Density-matrix bounds for the beryllium hydride dimer (Be₂H₄) as the orbital space grows

The model geometry is planar D2h, with these bond lengths in Å: Be1–H1, Be1–H2, Be2–H1, Be2–H2 1.50; Be1–H3, Be2–H4 1.34. Angle: Be2–H1–Be1 86°. H(M) is the Coulomb Hamiltonian of 8 electrons in the 4 highest filled orbitals of restricted Hartree–Fock/cc-pVDZ and the first M − 4 of their MP2 natural virtual orbitals, with 2 inner orbitals (1 ag, 1 b₁u) kept full. This finite model is defined by its integrals in double precision, and its lower bounds say nothing about the continuum.

Orbitals (D2h labels; main atomic weights; outer means beyond the valence shells):
1 (ag): σ(Be–H); H1/H2 1s 53%, Be 2s 37%
2 (b₂u): σ(Be–H); H1/H2 1s 86%, Be 2p 12%
3 (b₁u): σ(Be1–H3, Be2–H4); H3/H4 1s 67%, Be 2s 27%
4 (ag): σ(Be1–H3, Be2–H4); H3/H4 1s 72%, Be 2p 14%
5 (b₁u): σ*(Be1–H3, Be2–H4); Be 2s 67%, H3/H4 1s 24%
6 (ag): σ*(Be–H); Be 2p 46%, H1/H2 1s 33%
7 (b₃g): nonbonding; Be 2p 89%, non-valence 11%
8 (ag): σ*(Be1–H3, Be2–H4); Be 2s 38%, Be 2p 26%, H3/H4 1s 26%
9 (b₂u): σ*(Be–H); Be 2p 75%, H1/H2 1s 8%, non-valence 17%
10 (b₃u): nonbonding π; Be 2p 80%, non-valence 20%
11 (b₁u), 12 (b₂g): partly outer

E(M) is its lowest singlet eigenvalue, in millihartree (mEh) from the Hartree–Fock determinant Φ, at −31.5735 hartree. How tight are the lower bounds at M = 5, 7, 8, 9, 10, 11 and 12, and does a bound for one space hold in the next?

Energy bounds are rounded outwards (lower ones down, upper ones up), and the tabulated MP2, CCSD and CCSD(T) energies towards E. The gaps and percentages that follow come from the printed numbers, and are rounded up where marked ≤.

⟨H⟩ is linear in the one- and two-electron density matrices (the moments), so its minimum under conditions that every state obeys is a lower bound, here certified in interval arithmetic. The minimizing moments are called the optimum. With annihilators a, occupations n = a†a and their total N, ⟨B†B⟩ ≥ 0 for any linear combination B of monomials aa (D), a†a† (Q) or a†a (G). For aaa (T1) or a†aa (T2), the three-electron terms cancel in ⟨B†B + BB†⟩ ≥ 0. The moments are spin-invariant, and obey the sum rules ⟨X(N − 8)⟩ = ⟨XS_z⟩ = 0 for X = 1 or a†a.

The MP2 occupations of orbitals 5 to 12 are 0.011, 0.010, 0.010, 0.0082, 0.0075, 0.0061, 0.0054, 0.0051. Full CI gives the trial states Ψ, which are numerically exact.
M | determinants | totally symmetric singlet functions | distinct moments | E ≤
5 | C(5,4)² = 25 | 7 | 70 | −3.9208
7 | C(7,4)² = 1,225 | 139 | 203 | −22.6437
8 | C(8,4)² = 4,900 | 480 | 337 | −36.9151
9 | C(9,4)² = 15,876 | 1,380 | 498 | −47.598
10 | C(10,4)² = 44,100 | 2,052 | 551 | −49.847
11 | C(11,4)² = 108,900 | 4,858 | 799 | −60.174
12 | C(12,4)² = 245,025 | 9,357 | 948 | −65.184

Lower bounds, each with its gap over the correlation energy −E(M) and its seconds:
M | DQ | DQG | DQG+T1 | DQG+T1+T2
5 | −3.9209 (≤ 0.0026%, 0.06) | −3.9209 (≤ 0.0026%, 0.1) | −3.9209 (≤ 0.0026%, 0.2) | −3.9209 (≤ 0.0026%, 0.3)
7 | −60.2 (166%, 0.1) | −29.60 (31%, 0.2) | −23.926 (5.7%, 0.4) | −22.7060 (0.28%, 1.6)
8 | −107.4 (191%, 0.2) | −50.32 (36%, 0.4) | −39.24 (6.3%, 0.5) | −37.0678 (0.41%, 2.3)
9 | −190.0 (299%, 0.4) | −66.08 (39%, 0.5) | −52.26 (9.8%, 1.4) | −47.900 (0.63%, 8.9)
10 | −202.1 (305%, 0.3) | −69.69 (40%, 0.8) | −56.87 (14%, 1.4) | −50.213 (0.73%, 11)
11 | −287 (377%, 0.8) | −78.24 (30%, 0.9) | −68.83 (14%, 2.9) | −60.519 (0.57%, 16)
12 | −393 (503%, 1) | −86.2 (32%, 2.0) | −77.33 (19%, 4.1) | −65.649 (0.71%, 37)
At M = 5 there are only two holes, for which Q is exact.

At M = 7 (moments are uncertified), the DQG optimum violates T1, for example on orbitals 1, 2 [σ(Be–H)], 5 [σ*(Be1–H3, Be2–H4)], 6 [σ*(Be–H)] and 7 [nonbonding]. Take B₁ = a₇↑a₆↑a₅↓ and B₂ = a₆↑a₂↑a₁↓ (braces are anticommutators).
rounded mean of | Ψ | DQG
{B₁†, B₁} = n₅↓n₆↑n₇↑ + (1−n₅↓)(1−n₆↑)(1−n₇↑) = 1 − n₅↓ − n₆↑ − n₇↑ + n₅↓n₆↑ + n₅↓n₇↑ + n₆↑n₇↑ | 0.9853 | 0.9892
{B₂†, B₂} = n₁↓n₂↑n₆↑ + (1−n₁↓)(1−n₂↑)(1−n₆↑) | 0.0019 | −0.0007
{B₁†, B₂} = −[n₆↑ + (1−n₆↑)]a†₅↓a†₇↑a₂↑a₁↓ = −a†₅↓a†₇↑a₂↑a₁↓ | −0.0321 | −0.0469
The last column's −0.0007 for B₂ is already impossible, and the cross term makes it worse. For B = B₁ + 13B₂, ⟨B†B + BB†⟩ = 0.9892 − 169×0.0007 − 26×0.0469 = −0.3485, against 0.4718 in Ψ. Alone, this 2×2 block gives E ≥ −28.82, closing 11% of the gap.

At M = 7, the DQG optimum violates T2, for example on orbitals 1, 2 [σ(Be–H)], 5 [σ*(Be1–H3, Be2–H4)], 6 [σ*(Be–H)] and 7 [nonbonding]. Take B₁ = a†₁↓a₇↑a₆↑ and B₂ = a†₅↓a₆↑a₂↑.
rounded mean of | Ψ | DQG
{B₁†, B₁} = (1−n₁↓)n₆↑n₇↑ + n₁↓(1−n₆↑)(1−n₇↑) = n₁↓ − n₁↓n₆↑ − n₁↓n₇↑ + n₆↑n₇↑ | 0.9871 | 0.9903
{B₂†, B₂} = n₂↑(1−n₅↓)n₆↑ + (1−n₂↑)n₅↓(1−n₆↑) | 0.0040 | 0.0007
{B₁†, B₂} = [n₆↑ + (1−n₆↑)]a†₅↓a†₇↑a₂↑a₁↓ = a†₅↓a†₇↑a₂↑a₁↓ | 0.0321 | 0.0469
In the last column the cross term's size exceeds the Cauchy–Schwarz limit √(0.9903×0.0007) = 0.0263. For B = B₁ − 14B₂, ⟨B†B + BB†⟩ = 0.9903 + 196×0.0007 − 28×0.0469 = −0.1857, against 0.8723 in Ψ. Alone, this 2×2 block gives E ≥ −29.54, closing 0.9% of the gap.

At M = 8, the DQG optimum violates T2, for example on orbitals 1, 2 [σ(Be–H)], 5 [σ*(Be1–H3, Be2–H4)], 6 [σ*(Be–H)] and 7 [nonbonding]. Take B₁ = a†₆↓a₂↑a₁↓, B₂ = a†₁↑a₆↑a₂↑ and B₃ = a†₆↓a₇↑a₅↓, with {B₂†, B₃} = 0.
rounded mean of | Ψ | DQG
{B₁†, B₁} = n₁↓n₂↑(1−n₆↓) + (1−n₁↓)(1−n₂↑)n₆↓ = n₆↓ + n₁↓n₂↑ − n₁↓n₆↓ − n₂↑n₆↓ | 0.9866 | 0.9915
{B₂†, B₂} = (1−n₁↑)n₂↑n₆↑ + n₁↑(1−n₂↑)(1−n₆↑) | 0.0077 | 0.0059
{B₃†, B₃} = n₅↓(1−n₆↓)n₇↑ + (1−n₅↓)n₆↓(1−n₇↑) | 0.0079 | 0.0035
{B₁†, B₂} = −[n₂↑ + (1−n₂↑)]a†₁↑a†₁↓a₆↓a₆↑ = −a†₁↑a†₁↓a₆↓a₆↑ | 0.0440 | 0.0731
{B₁†, B₃} = [(1−n₆↓) + n₆↓]a†₁↓a†₂↑a₇↑a₅↓ = a†₁↓a†₂↑a₇↑a₅↓ | 0.0321 | 0.0562
For B = B₁ − 6B₂ − 6B₃, the last column gives ⟨B†B + BB†⟩ = 0.9915 + 36×0.0059 + 36×0.0035 − 12×0.0731 − 12×0.0562 = −0.2217, against 0.6350 in Ψ. Alone, this 3×3 block gives E ≥ −50.07, closing 1.9% of the gap.

At M = 10, the DQG optimum violates T2, for example on orbitals 2 [σ(Be–H)], 6 [σ*(Be–H)] and 8 [σ*(Be1–H3, Be2–H4)]. Take B₁ = a†₂↓a₈↑a₆↑ and B₂ = a†₆↓a₆↑a₂↑.
rounded mean of | Ψ | DQG
{B₁†, B₁} = (1−n₂↓)n₆↑n₈↑ + n₂↓(1−n₆↑)(1−n₈↑) = n₂↓ − n₂↓n₆↑ − n₂↓n₈↑ + n₆↑n₈↑ | 0.9768 | 0.9758
{B₂†, B₂} = n₂↑n₆↑(1−n₆↓) + (1−n₂↑)(1−n₆↑)n₆↓ | 0.0010 | −0.0006
{B₁†, B₂} = −[n₆↑ + (1−n₆↑)]a†₆↓a†₈↑a₂↓a₂↑ = −a†₆↓a†₈↑a₂↓a₂↑ | −0.0139 | −0.0382
The last column's −0.0006 for B₂ is already impossible, and the cross term makes it worse. For B = B₁ + 15B₂, ⟨B†B + BB†⟩ = 0.9758 − 225×0.0006 − 30×0.0382 = −0.3052, against 0.7848 in Ψ. Alone, this 2×2 block gives E ≥ −69.27, closing 2.1% of the gap.

The best bounds enclose the fall in E at each step. The last two columns name the first trial state that lies below the smaller space's lower bound.
step | at least | at most | undercuts DQG | undercuts DQ
5 → 7 | −3.9209 − (−22.6437) = 18.7228 | −3.9208 − (−22.7060) = 18.7852 | M = 7 | M = 7
7 → 8 | −22.7060 − (−36.9151) = 14.2091 | −22.6437 − (−37.0678) = 14.4241 | M = 8 | M = 12
8 → 9 | −37.0678 − (−47.598) = 10.5302 | −36.9151 − (−47.900) = 10.9849 | M = 11 | none here
9 → 10 | −47.900 − (−49.847) = 1.947 | −47.598 − (−50.213) = 2.615 | none here | none here
10 → 11 | −50.213 − (−60.174) = 9.961 | −49.847 − (−60.519) = 10.672 | none here | none here
11 → 12 | −60.519 − (−65.184) = 4.665 | −60.174 − (−65.649) = 5.475 | none here | none here
So a bound does not carry over: the best one for M = 5, 7, 8, 9, 10 or 11 is provably false in the next space.

Floating-point approximations, and the side of E(M) on which the bounds put them:
M | MP2 | CCSD | CCSD(T)
5 | −3.40 above | −3.9209 undecided | −3.9209 undecided
7 | −17.1 above | −22.524 above | −22.613 above
8 | −26.3 above | −36.69 above | −36.847 above
9 | −34.4 above | −47.05 above | −47.443 above
10 | −36.3 above | −49.25 above | −49.675 above
11 | −43.1 above | −59.58 above | −59.998 above
12 | −47.1 above | −64.55 above | −64.994 above
With all 42 virtual orbitals, MP2 gives −112.6.